Sharing the kinetic energy among the terms of the potential −0.25/r + 10 ln r + 10r² + r³

In the continuum in three dimensions, H = −∇² + V(r) (ħ = 1, mass ½), with V(r) = −0.25/r + 10 ln r + 10r² + r³. Bound the lowest level E for ℓ = 0 and ℓ = 4 by splitting H into four one-term problems. Errors, in brackets, are relative to the kinetic energy.

Bounds are rounded outwards (lower ones down, upper ones up), and the scaled levels ε are rounded down. Errors come from the printed numbers.

Give each term a share x of T = −∇². The lowest level of a sum is at least the sum of the lowest levels, which by scaling are 0.0625ε/x for −0.25/r, 10[ε − ½ ln(10/x)] for 10 ln r, √10 √x ε for 10r² and x^(3/5) ε for r³. Each ε is the level for coefficients of unit size. It depends on λ, where the centrifugal term is (λ² − ¼)/r². For −1/r, ε = −1/(1 + 2λ)². For r², ε = 2 + 2λ. Validated node counts bound ε from below in the other cases. The best shares make ⟨T⟩ equal in the pieces' own ground states. Next, λ²/r² can have its own shares y, so that a piece's kinetic part is proportional to x(−d²/dr² − 1/(4r²)) + yλ²/r², and its own λ is λ√(y/x). The best y make the pieces agree on ⟨1/r²⟩ too. Moments are uncertified, as is a piece's slack, which is its energy in the true state minus its lowest level. Errors are measured from the middle of the true level's interval.

For ℓ = 0, λ = 0.5, and the true level has 1.99921 < E < 1.99922, ⟨T⟩ ≈ 8.37 and ⟨1/r²⟩ ≈ 12.8. With ε = −0.25, 1.04433, 3 and 3.45056, equal shares give −0.063 − 8.001 + 4.743 + 1.502, or E ≥ −1.82 (46%), and ⟨T⟩ ≈ 0.250, 20.0, 9.49 and 3.60. Shares 0.0433, 0.6008, 0.325 and 0.0309 give −0.361 − 3.617 + 5.408 + 0.428, or E ≥ 1.85 (1.8%), with ⟨T⟩ ≈ 8.33, 8.32, 8.32 and 8.32, and ⟨1/r²⟩ ≈ 16.7, 13.5, 11.1 and 10.5. With both kinds of share:
term | x | y | own λ | ε | level | ⟨1/r²⟩ | share of slack
−0.25/r | 0.026 | 0.0677 | 0.80682 | −0.146389 | −0.3519 | 12.8 | 12%
10 ln r | 0.556 | 0.6685 | 0.54826 | 1.08282 | −3.6197 | 12.8 | 37%
10r² | 0.38 | 0.243 | 0.39984 | 2.79967 | 5.4576 | 12.8 | 40%
r³ | 0.038 | 0.0208 | 0.36992 | 3.11392 | 0.4377 | 12.8 | 11%
This sums to E ≥ 1.923 (0.91%), so y removes 49% of the error. The radial function exp(−½(r/b)²) has ⟨H⟩ ≈ 1.5/b² − 0.282095/b + 0.18245 + 10 ln b + 15b² + 2.25676b³. At b = 0.425 that is 8.304 − 0.664 − 8.374 + 2.709 + 0.173, so E ≤ 2.15 (1.8%). The radial function exp(−½(r/b)^1.6) has ⟨H⟩ ≈ 0.9779656/b² − 0.237665/b + 2.11775045 + 10 ln b + 23.6128b² + 4.63895b³. At b = 0.342 that is 8.36125 − 0.69493 − 8.61169 + 2.76185 + 0.18557, so E ≤ 2.0021 (0.034%).

For ℓ = 4, λ = 4.5, and the true level has 38.351696 < E < 38.351697, ⟨T⟩ ≈ 21.7 and ⟨1/r²⟩ ≈ 0.885. With ε = −0.01, 2.49711, 11 and 15.5358, equal shares give −0.003 + 6.53 + 17.39 + 6.76, or E ≥ 30.6 (36%), and ⟨T⟩ ≈ 0.0100, 20.0, 34.8 and 16.2. Shares 0.00537, 0.231, 0.64263 and 0.121 give −0.1164 + 6.1315 + 27.8852 + 4.3753, or E ≥ 38.275 (0.35%), with ⟨T⟩ ≈ 21.7, 21.6, 21.7 and 21.7, and ⟨1/r²⟩ ≈ 0.963, 0.923, 0.877 and 0.860. With both kinds of share:
term | x | y | own λ | ε | level | ⟨1/r²⟩
−0.25/r | 0.0017 | 0.00602 | 8.4681 | −0.00310842 | −0.11428 | 0.885
10 ln r | 0.14 | 0.249 | 6.0013 | 2.75025 | 6.15901 | 0.887
10r² | 0.6983 | 0.62998 | 4.2742 | 10.5484 | 27.87453 | 0.885
r³ | 0.16 | 0.115 | 3.8151 | 13.2875 | 4.42502 | 0.884
This sums to E ≥ 38.3442 (0.035%), so y removes 90% of the error. The radial function r⁴ exp(−½(r/b)^1.9) has ⟨H⟩ ≈ 4.7437926/b² − 0.1068047/b + 8.774731 + 10 ln b + 63.795576b² + 17.23729b³. At b = 0.468 that is 21.658780 − 0.228215 + 1.181861 + 13.972762 + 1.766878, so E ≤ 38.35207 (0.0017%).